Weighted clusters for the spin-1 XXZ model on the hyperhoneycomb lattice, J = (1, −0.5), Δ = 1.5

Spins 1 sit on the infinite hyperhoneycomb lattice (the three-coordinated net (10,3)-b). Its 3D cell has four sites (A1 to A4), and A2(0,1,0) is A2 shifted by (0,1,0) cells. Each cell's six bonds form two symmetry classes:
class 1, J₁ = 1: A1–A4, A2–A3 (making dimers)
class 2, J₂ = −0.5: A1–A2, A1–A2(0,1,0), A3–A4(0,0,−1), A3–A4(1,0,−1) (making chains)
H = Σ J (SˣᵢSˣⱼ + SʸᵢSʸⱼ + Δ SᶻᵢSᶻⱼ) counts each bond once, with Δ = 1.5 and ħ = 1. Bound the ground-state energy per site, e.

Bounds are rounded outwards (lower ones down, upper ones up), and the levels in the term-by-term sum down. Gaps and percentages come from the printed numbers.

Let t₁, t₂ be the means of ⟨SˣSˣ + SʸSʸ⟩ over each class and z₁, z₂ those of ⟨SᶻSᶻ⟩ over each class. Then e = 0.5 t₁ − 0.5 t₂ + 0.75 z₁ − 0.75 z₂. One bond splits by its total Sᶻ, with levels −0.75 ± √2.5625, −1.5, −1, 1, 1.5 in class 1; 0.375 ± √0.640625, 0.75, 0.5, −0.5, −0.75 in class 2. Term by term, e ≥ −(1/2) × 2.3508 − 0.75 = −1.9254.

Any state bounds e from above. These repeat a unit along the given cell vectors, perhaps with commuting or disjoint gates on top, so that interval arithmetic can evaluate them on the infinite lattice.
optimized unit | repeated by | e ≤
four unentangled spins | (1,0,0) (0,1,0) (0,0,1) | −1.5 + 10⁻⁶
four spins with 6 commuting gates exp(−iθSᶻSᶻ), one a bond, in local axes | (1,0,0) (0,1,0) (0,0,1) | −1.6075
one 8-site cluster | (1,1,−2) (1,0,0) (0,1,0) | −1.6133
one 8-site cluster joined by two 3-site and one 2-site gate | (1,1,0) (1,0,−1) (1,−1,0) | −1.6139

For Anderson's cluster bound, spread one cell's total couplings, 2 for t₁, −2 for t₂, 3 for z₁ and −3 for z₂, over the matching terms in a cluster, to make an operator W. Averaged over its symmetry copies, ⟨W⟩ = 4e in the ground state, so e ≥ λ/4 for its lowest eigenvalue λ. The weights can be tuned, and other terms added with weights that cancel over equivalent places, since neither changes that average. These are five of 17 clusters tried with tuned weights, each the best trade-off of bound and simplicity in its size range, except III, picked as a weaker contrast:
I, a class-2 bond with two of its four neighbours: A1, A2, A3, A4
II, a class-2 bond with three of its four neighbours: A1, A2, A3, A4, A1(0,−1,0)
III, a class-1 bond with its four neighbours: A1, A4, A2, A2(0,1,0), A3(0,0,1), A3(−1,0,1)
IV, a class-2 bond with its four neighbours and one further site: A1, A2, A3, A4, A1(0,−1,0), A2(0,1,0), A3(0,1,0)
V, A1 with its three neighbours and four further sites: A1, A4, A2, A2(0,1,0), A3, A3(0,1,0), A1(0,1,0), A1(0,−1,0)

The table has certified lower bounds on e, with the number of free weights in brackets. The gap is from a row's best bound to the best trial state's energy, relative to that energy's magnitude, 1.6139.
cluster | sites | bonds by class | equal weights | tuned weights | added one- and two-site terms | added three-site terms | gap | seconds
I | 4 | 2+1 | −1.6539 | none free | −1.6539 (1) | none free | 2.5% | 0.2
II | 5 | 2+2 | −1.6559 | −1.6323 (4) | −1.6283 (16) | −1.6282 (41) | 0.89% | 0.7
III | 6 | 1+4 | −1.6719 | none free | −1.6377 (1) | none free | 1.5% | 0.8
IV | 7 | 3+3 | −1.6447 | −1.6252 (8) | −1.6237 (42) | −1.6236 (176) | 0.60% | 40
V | 8 | 3+4 | −1.6467 | −1.6243 (4) | −1.6232 (22) | not run | 0.58% | 1
On V, tuned weights close 68% of the gap from −1.6467 and added one- and two-site terms 3.4%. The 5 sites of II beat the 6 of III by 0.0095.

Number the sites of IV from 1 to 7. Each row's terms share its weight evenly.
for | terms | equal weight | mean in a ground state of that W | tuned weight
t₁ | 1–4 | 2/3 | −0.533 | 1
t₁ | 2–3 | 2/3 | −0.511 | 0.7
t₁ | 6–7 | 2/3 | −0.732 | 0.3
t₂ | 1–2 | −2/3 | 0.055 | −1
t₂ | 1–6 | −2/3 | 0.087 | −0.6
t₂ | 2–5 | −2/3 | 0.050 | −0.4
z₁ | 1–4 | 1 | −0.918 | 1.6
z₁ | 2–3 | 1 | −0.924 | 1.3
z₁ | 6–7 | 1 | −0.871 | 0.1
z₂ | 1–2 | −1 | 0.853 | −1.8
z₂ | 1–6 | −1 | 0.782 | −1.1
z₂ | 2–5 | −1 | 0.920 | −0.1
Equal weights let t₁ be −0.732 on 6–7 but −0.511 on the equivalent 2–3. Tuning gives these two terms the weights 0.30 and 0.70, and both means become −0.521 in a mixture of the tuned W's lowest states. For total Sᶻ = 0, 1, 2, 3, 4, W's lowest levels are −6.4819, −6.5022, −6.4058, −6.2162, −5.0359, and no other sector goes below the least of them. With these rounded weights, interval Cholesky factorization proves W ≥ −6.5023, so e ≥ −1.6256. The table's −1.6252 comes from a separate certificate, with the weights tuned to seven decimals.

That optimum still tells apart operators that the lattice makes equivalent. Added terms equalize the set below, the best of up to four tried, using four of the 34 further free weights.
added terms | mean beforehand | weight
SˣSˣ + SʸSʸ on 1–3 | −0.112 | 0.079
SˣSˣ + SʸSʸ on 1–7 | −0.104 | 0.029
SˣSˣ + SʸSʸ on 2–4 | −0.130 | 0.034
SˣSˣ + SʸSʸ on 3–5 | −0.162 | −0.09
SˣSˣ + SʸSʸ on 4–6 | −0.140 | −0.052
The twelve earlier weights are now 1.045, 0.708, 0.247, −0.687, −0.716, −0.597, 1.676, 1.17, 0.154, −1.857, −1.003, −0.14. With this rounding, W ≥ −6.4978, so e ≥ −1.6245, a gain of 0.0011. The table's −1.6237 comes from a separate certificate, with all 42 free weights tuned to seven decimals.

The best lower bound is the table's entry for V with added one- and two-site terms, whose certificate isn't printed. So −1.6232 ≤ e ≤ −1.6139, which is 0.1139 to 0.1232 below the unentangled state's −1.5. Quantum Monte Carlo on 1024 sites at temperature 1/20 gives an uncertified −1.6168 ± 0.0003, 69% of the way from the lower bound to the upper.
uncertified mean | optimum of cluster V | best trial state | difference × coefficient in e
t₁ | −0.5087 | −0.4586 | 0.0251
t₂ | 0.0512 | 0.0094 | 0.0209
z₁ | −0.9284 | −0.9471 | −0.0140
z₂ | 0.8624 | 0.8928 | −0.0228
The last column adds up to 0.0092, which differs from cluster V's gap of 0.0093 owing to rounding.

Retuning cluster IV, without added terms, at other values of Δ gives these bounds, beside its uncertified means:
Δ | e ≥ | t₁ | t₂ | z₁ | z₂
0 | −1.1141 | −1.17 | 1.06 | −0.19 | −0.11
0.5 | −1.1533 | −1.24 | 0.95 | −0.29 | −0.05
1 | −1.2559 | −1.13 | 0.55 | −0.56 | 0.27
2 | −2.0884 | −0.36 | 0.02 | −0.97 | 0.93
2.5 | −2.5691 | −0.28 | 0.01 | −0.98 | 0.96
3.5 | −3.5485 | −0.19 | 0.003 | −0.99 | 0.98
Used as a trial state at another Δ, the original ground state has energy e + (0.5 z₁ − 0.5 z₂)(Δ − 1.5), which can't be below that row's bound. Since e ≤ −1.6139, Δ = 2 gives 0.5 z₁ − 0.5 z₂ ≥ (−2.0884 + 1.6139)/0.5 ≥ −0.949 and Δ = 1 gives 0.5 z₁ − 0.5 z₂ ≤ (−1.2559 + 1.6139)/(−0.5) ≤ −0.716.